The scattering length of the potential e^(−r) (1 − 2e^(−r))² in the s wave, bounded by its Born series

In the continuum in three dimensions, H = −∇² + g v(r) (ħ = 1, mass ½), with v(r) = e^(−r) (1 − 2e^(−r))². At zero energy and ℓ = 0 the radial function R approaches 1 − a/r. How tightly do N Born terms confine a at g = 80 and g = −2.7, and what changes with v multiplied by e^(−r)?

Bounds are rounded outwards (lower ones down, upper ones up), as is the limit on the eigenvalues x, but coefficients in formulas go to the nearest. Percentages, except shares of μ, come from the printed numbers.

Expand r R = Σ(−g)ⁿfₙ from the free solution f₀ = r. Later orders are bounded and solve −fₙ₊₁″ = v fₙ with fₙ₊₁(0) = 0. Then a = m₀g − m₁g² + m₂g³ − …, with mₙ = fₙ₊₁(∞).

v f₀ = r e^(−r) − 4r e^(−2r) + 4r e^(−3r)
f₁ = 35/27 − (2 + r)e^(−r) + (1 + r)e^(−2r) − (8/27 + 4r/9)e^(−3r)
m₀ = 35/27 ≈ 1.296296
v f₁ = 35e^(−r)/27 − (194/27 + r)e^(−2r) + (383/27 + 5r)e^(−3r) − (332/27 + 76r/9)e^(−4r) + (140/27 + 52r/9)e^(−5r) − (32/27 + 16r/9)e^(−6r)
f₂ = 100739/243000 − 35e^(−r)/27 + (221/108 + r/4)e^(−2r) − (473/243 + 5r/9)e^(−3r) + (223/216 + 19r/36)e^(−4r) − (1012/3375 + 52r/225)e^(−5r) + (4/81 + 4r/81)e^(−6r)
m₁ = 100739/243000 ≈ 0.4145638
m₂ ≈ 0.1393612, m₃ ≈ 0.04707307, m₄ ≈ 0.01590901, m₅ ≈ 0.005377039, m₆ ≈ 0.001817384

These are moments of a positive measure μ on the eigenvalues x of the Birman–Schwinger kernel K = √v (−∇²)⁻¹ √v, and a = ∫ g dμ/(1 + gx). Here Tr K = 4/9 ≈ 0.44444 and Tr K² = 236/2025 ≈ 0.11654, which exceeds each x², so 0 < x < 1/2.9. For g > −2.9, Jensen's inequality for dμ shows that (35g/27)/(1 + 100739g/315000) is below a for repulsion and above it for attraction. For x dμ it gives a ≤ 35g/27 − (100739g²/243000)/(1 + 0.336163g). For (1 − 2.9x)dμ, whose mean is (m₁ − 2.9m₂)/(m₀ − 2.9m₁) ≈ 0.110741, it gives a ≥ 0.138559g/(1 + 0.110741g) + 1.15774g/(1 + 10g/29). With m₀m₂ − m₁² ≈ 0.0087902, m₀m₃ − m₁m₂ ≈ 0.0032466 and m₁m₃ − m₂² ≈ 0.000093256, the two-point Gauss rule sharpens the first formula to (35g/27 + 0.0642061g²)/(1 + 0.369337g + 0.0106091g²). Decimals are shown rounded, while these formulas, the Born sums and the bounds use unrounded ones. The tables use such rules for N moments, fixing nodes at the ends of the range as needed (Radau, Lobatto), and gaps are relative to a as found by direct integration.

At g = 80 the series diverges, its radius being below m₀/m₁ ≈ 3.127:
N | Born sum | lower | upper | gap
1 | 103.7 | 3.62 | 103.8 | 1810%
2 | −2550 | 3.90 | 10.89 | 126%
3 | 68800 | 4.36 | 8.59 | 77%
4 | −1859000 | 5.22 | 8.08 | 52%
5 | 5.027×10⁷ | 5.24 | 5.72 | 8.7%
6 | −1.359×10⁹ | 5.501 | 5.71 | 3.8%
7 | 3.675×10¹⁰ | 5.503 | 5.5369 | 0.61%
Direct integration (uncertified) gives 5.5279, so the upper bound has 89% of the slack at N = 4.

At g = −2.7 the sector has no bound state, since 2.7 < 2.9:
N | Born sum | lower | upper | gap
1 | −3.500 | −50.8 | −3.5 | 125%
2 | −6.522 | −47.4 | −25.6 | 58%
3 | −9.265 | −45.9 | −36.2 | 26%
4 | −11.77 | −43.5 | −37.837 | 15%
5 | −14.05 | −38.35 | −37.8760 | 1.3%
6 | −16.13 | −37.894 | −37.877275 | 0.044%
7 | −18.03 | −37.87750 | −37.87729101 | 0.00055%
Direct integration (uncertified) gives −37.87729128, so the four-term sum misses by 69% and the Gauss rule by 0.11%.

With v multiplied by e^(−r):
v f₀ = r e^(−2r) − 4r e^(−3r) + 4r e^(−4r)
f₁ = 17/216 − (1/4 + r/4)e^(−2r) + (8/27 + 4r/9)e^(−3r) − (1/8 + r/4)e^(−4r)
m₀ = 17/216 ≈ 0.07870370
m₁ ≈ 0.002560840, m₂ ≈ 0.00008756302, m₃ ≈ 3.017219×10⁻⁶
Now Tr K = 1/18 ≈ 0.055556 and Tr K² = 2081/1587600 ≈ 0.0013108, so 0 < x < 1/27. For g > −27, 0.0215000g/(1 + 0.0205667g) + 0.0572037g/(1 + g/27) ≤ a ≤ 17g/216 − 0.00256084g²/(1 + 0.0341931g). At g = 80 that is 1.804 ≤ a ≤ 1.909, around the integrated 1.8665, a gap of 5.6% instead of 77%. The Gauss rule (17g/216 + 0.000560448g²)/(1 + 0.0396587g + 0.000177839g²) gives a ≥ 1.8609. Numerically, the largest x is 1/28.95 instead of 1/2.959, and its share of μ 93% instead of 94%.